Stretching zero-point energy of LiSNa

Consider the 2 bonds of LiSNa, leaving out all other motion: 1 is Li–S (2.078 Å, a = 1.19 Å⁻¹); 2 is Na–S (2.424 Å, a = 1.22 Å⁻¹). With Δrᵢ a bond's extension and aᵢ its Morse parameter, let xᵢ = aᵢΔrᵢ ∈ ℝ, pᵢ = −i∂/∂xᵢ and yᵢ = 1 − exp(−xᵢ). Wilson's kinetic matrix and B3LYP/def2-TZVPP force constants, rounded and without couplings under 0.4%, give symmetric matrices g and f. In cm⁻¹, H = p·gp + y·fy, with

p·gp = 4.15p₁² + 1.88p₂² − 0.85p₁p₂,
y·fy = 24100y₁² + 16700y₂².

Bound its lowest eigenvalue E. All claims are about this model, not about experiment.

Bounds, including any figure marked "at least" or "at most", are rounded outwards (lower ones down, upper ones up); within lower bounds, ε and d·η/2 are rounded up, and the bonds' energies down, while the full N is shrunk slightly. The percentages below come from the printed numbers.

Uncoupled, each bond would be a Morse oscillator with energy √(gᵢᵢfᵢᵢ) − gᵢᵢ/4, in all 315.214 + 176.719 = 491.933. Since |2gᵢⱼpᵢpⱼ| ≤ ε(gᵢᵢpᵢ² + gⱼⱼpⱼ²) for ε = |gᵢⱼ|/√(gᵢᵢgⱼⱼ), and likewise for f, paying for the cross terms leaves the shares (0.847, 0.847) of the gᵢᵢ and (1, 1) of the fᵢᵢ. So E ≥ 290.17 + 162.67 = 452.84, and with one quantum in bond 2 the next level is at least 775.8.

Completing a square with any vector field F(x) gives p·gp ≥ div F − F·g⁻¹F. Take F = N(y − η) for a matrix N with diagonal d, so that div F = Σdᵢ(1 − yᵢ), and put η = f⁻¹d/2. What remains is a quadratic form, and

E ≥ tr N − d·η/2 whenever f − Nᵀg⁻¹N ⪰ 0.

For N = diag(297.2, 158.6) that matrix has the pivots 2310, 14.5, and E ≥ 455.8 − 1.30. The choice N = √(gf) makes the matrix vanish. Its trace is half the sum of the harmonic frequencies 348.4, 635.8, which before their rounding is at least 492.1166. It has d = (315.78, 176.34) and η = (0.00655, 0.00528), whose unrounded values give d·η/2 ≤ 1.4999. A rounded version that passes the test exactly is N = [315.77, −14.42; −20.81, 176.33], which gives 490.600.

From above, take the product of exp(−bᵢ(1 − mᵢ)xᵢ + bᵢyᵢ), with b = (76.21, 94.25) and means ⟨y⟩ = m = (0.00656, 0.00531). Its energy is 245.22 (kinetic) + 245.20 (variances) + 1.51 (m·fm). Ritz's method multiplies it by polynomials in y. Each distance below is to the best opposite bound, 490.619243 or 490.619248, relative to the anharmonic correction 1.4999.

method | bound | distance | time
N diagonal | ≥ 454.50 | 2410% | 20 ms
N full (4 entries) | ≥ 490.6167 | 0.17% | 2 ms
degree 0 (1 function) | ≤ 492.0 | 92% | 10 ms
degree 2 (6 functions) | ≤ 490.6285 | 0.62% | 10 ms
degree 4 (15 functions) | ≤ 490.619326 | 0.0055% | 10 ms
degree 6 (28 functions) | ≤ 490.619248 | 0.00033% | 10 ms

Temple's inequality, with the variance 0.001151 at degree 6 and the next level's bound 775.8, gives E ≥ 490.619243. That beats the full N. So 490.619243 ≤ E ≤ 490.619248 for LiSNa, and the uncoupled value is too high by at least 1.3.

Relative to the diagonal, bonds 1 and 2 are coupled by −0.152 in g and 0 in f, and their y's have correlation −0.073 in the Ritz state. Ignoring it costs at most 37 from below (N diagonal) and at most 1.4 from above (a product).

Gaps and ratios use the printed bounds unless stated. Intermediate decimals and uncertified values are each rounded from full precision. The final lower bound is from Temple's inequality. The rounded N that is printed proves less.